A particle in a polyomino of 21 squares

· · · A · · ·
· · B C D · ·
· E F G H I ·
J K L M N O P
· Q R S T U ·

A to U are unit squares. Bound the lowest eigenvalue λ of the continuum −∇² in the lettered region, with ψ = 0 on its walls. Where is the coarse lower bound's slack?

Bounds are rounded outwards (lower ones down, upper ones up). Gaps come from the printed bounds.

Enlarging the region lowers λ, so the enclosing 7×5 box gives λ ≥ π²(1/49 + 1/25) ≥ 0.5962. Rounding it into a disc of the same area 21 also lowers it (Faber–Krahn), so λ ≥ 2.4048²π/21 ≥ 0.8651. Along a wall-to-wall chord of length ℓ, the kinetic energy is at least π²/ℓ² per unit probability. Summed over the axis-parallel chords through a point, 1/ℓ² is 1/49 + 1/25 = 74/1225 in M; 1/25 + 1/25 = 2/25 in G and S; 1/49 + 1/16 = 65/784 in L and N; 1/25 + 1/16 = 41/400 in F, H, R and T; 1/49 + 1/9 = 58/441 in K and O; 1/25 + 1/9 = 34/225 in C, E, I, Q and U; and no less in A, B, D, J and P. So λ ≥ 74π²/1225 ≥ 0.5962.

The inscribed 5×3 rectangle EFGHIKLMNOQRSTU gives λ ≤ 34π²/225 ≤ 1.492. A better trial state mixes the normalized ground states of two rectangles, each extended by zero: u₁ on EFGHIKLMNOQRSTU (5×3, level 1.492) and u₂ on BCDFGHLMNRST (3×4, level 1.714). Where they overlap, (∫uᵢuⱼ, ∫∇uᵢ·∇uⱼ) is (0.807, 0.817) for u₁u₂. These are rounded to the safe side, and ψ = 10u₁ + 7u₂ has ∫ψ² ≥ 261.98 and ∫|∇ψ|² ≤ 347.566, so λ ≤ 1.327.

Hersch's method gives each shared edge its own number p, and adds p∫ψ² over that edge to the energy on one side and −p∫ψ² on the other, which changes nothing in total. Each square then separates into intervals with these Robin coefficients at their ends (∞ at walls), and λ is at least the lowest square's level. The table gives each interval's two coefficients and its ground state, with rounded constants and coordinates measured within the square, and adds up the exact levels, each rounded down.

square | x ends: ground state | y ends: ground state | level ≥
A | (∞, ∞): sin(πx) | (−2.98, ∞): sinh(2.96(1−y)) | 9.869 − 8.787 = 1.082
B | (∞, −0.53): sin(1.13x) | (−1.07, ∞): sinh(0.461(1−y)) | 1.284 − 0.213 = 1.071
C | (0.53, 0.53): cos(0.986x − 0.49) | (−0.71, 2.98): sin(0.296(1−y) + 0.099) | 0.972 + 0.087 = 1.059
D | (−0.53, ∞): sin(1.13(1−x)) | (−1.07, ∞): sinh(0.461(1−y)) | 1.284 − 0.213 = 1.071
E | (∞, −1.2): sinh(0.790x) | (−0.36, ∞): sin(1.30(1−y)) | −0.625 + 1.692 = 1.067
F | (1.2, −0.28): sin(0.666x + 0.51) | (−0.12, 1.07): cos(0.786y + 0.15) | 0.443 + 0.617 = 1.060
G | (0.28, 0.28): cos(0.731x − 0.37) | (−0.04, 0.71): cos(0.722y + 0.055) | 0.534 + 0.520 = 1.054
H | (−0.28, 1.2): sin(0.666(1−x) + 0.51) | (−0.12, 1.07): cos(0.786y + 0.15) | 0.443 + 0.617 = 1.060
I | (−1.2, ∞): sinh(0.790(1−x)) | (−0.36, ∞): sin(1.30(1−y)) | −0.625 + 1.692 = 1.067
J | (∞, −2.98): sinh(2.96x) | (∞, ∞): sin(πy) | −8.787 + 9.869 = 1.082
K | (2.98, −0.77): sinh(0.221x + 0.074) | (0.93, 0.36): cos(1.05y − 0.72) | −0.049 + 1.108 = 1.059
L | (0.77, −0.21): cos(0.578x − 0.93) | (0.74, 0.12): cos(0.854y − 0.71) | 0.334 + 0.728 = 1.062
M | (0.21, 0.21): cos(0.637x − 0.32) | (0.76, 0.04): cos(0.806y − 0.76) | 0.405 + 0.649 = 1.054
N | (−0.21, 0.77): cos(0.578x + 0.35) | (0.74, 0.12): cos(0.854y − 0.71) | 0.334 + 0.728 = 1.062
O | (−0.77, 2.98): sinh(0.221(1−x) + 0.074) | (0.93, 0.36): cos(1.05y − 0.72) | −0.049 + 1.108 = 1.059
P | (−2.98, ∞): sinh(2.96(1−x)) | (∞, ∞): sin(πy) | −8.787 + 9.869 = 1.082
Q | (∞, −0.7): sin(0.921x) | (∞, −0.93): sin(0.455y) | 0.847 + 0.207 = 1.054
R | (0.7, −0.19): cos(0.567x − 0.89) | (∞, −0.74): sin(0.861y) | 0.321 + 0.740 = 1.061
S | (0.19, 0.19): cos(0.607x − 0.30) | (∞, −0.76): sin(0.828y) | 0.368 + 0.686 = 1.054
T | (−0.19, 0.7): cos(0.567x + 0.32) | (∞, −0.74): sin(0.861y) | 0.321 + 0.740 = 1.061
U | (−0.7, ∞): sin(0.921(1−x)) | (∞, −0.93): sin(0.455y) | 0.847 + 0.207 = 1.054

Hence λ ≥ 1.054, set by G, M, Q, S and U. Subdividing tightens this. Each row below uses the optimal p on its grid for the lower bound, and Rayleigh–Ritz with piecewise biquadratic functions for the upper one. Graded parts grow as 1:3:5:… from both ends.

parts per side | numbers p | functions | lower | upper | gap/upper | time
1 | 30 | 61 | 1.059 | 1.123 | 5.7% | 7 ms
2 equal | 144 | 289 | 1.082 | 1.117 | 3.1% | 20 ms
4 equal | 624 | 1249 | 1.097 | 1.114 | 1.5% | 50 ms
8 equal | 2592 | 5185 | 1.1055 | 1.1126 | 0.64% | 0.2 s
8 graded | 2592 | 5185 | 1.1084 | 1.1120 | 0.32% | 0.2 s
16 graded | 10560 | 21121 | 1.1108 | 1.1119 | 0.099% | 1.1 s

The certificate's 1.054 closes 77% of the gap between Faber–Krahn's 0.8651 and the upper bound 1.1119.

With undivided squares, the best p makes all 21 levels equal, and their Lagrange multipliers act as probabilities. On the best trial state the 21 inequalities have a total slack of 1.1119 − 1.059 ≈ 0.053. The shares, uncertified, are:

square | multiplier | trial probability | slack
M | 16.7% | 18.1% | 0.2%
G | 15.9% | 16.0% | 1.6%
L, N (each) | 11.3% | 11.8% | 0.9%
F, H (each) | 9.3% | 8.8% | 23.9%
S | 3.9% | 4.3% | <0.1%
C | 4.4% | 3.6% | 11.8%
R, T (each) | 2.7% | 2.9% | 0.2%
K, O (each) | 2.8% | 2.5% | 7.6%
B, D (each) | 1.5% | 1.3% | 4.6%
E, I (each) | 1.2% | 1.1% | 4.3%
Q, U (each) | 0.6% | 0.6% | 0.5%
A | 0.1% | <0.1% | 1.0%
J, P (each) | 0.1% | <0.1% | 0.7%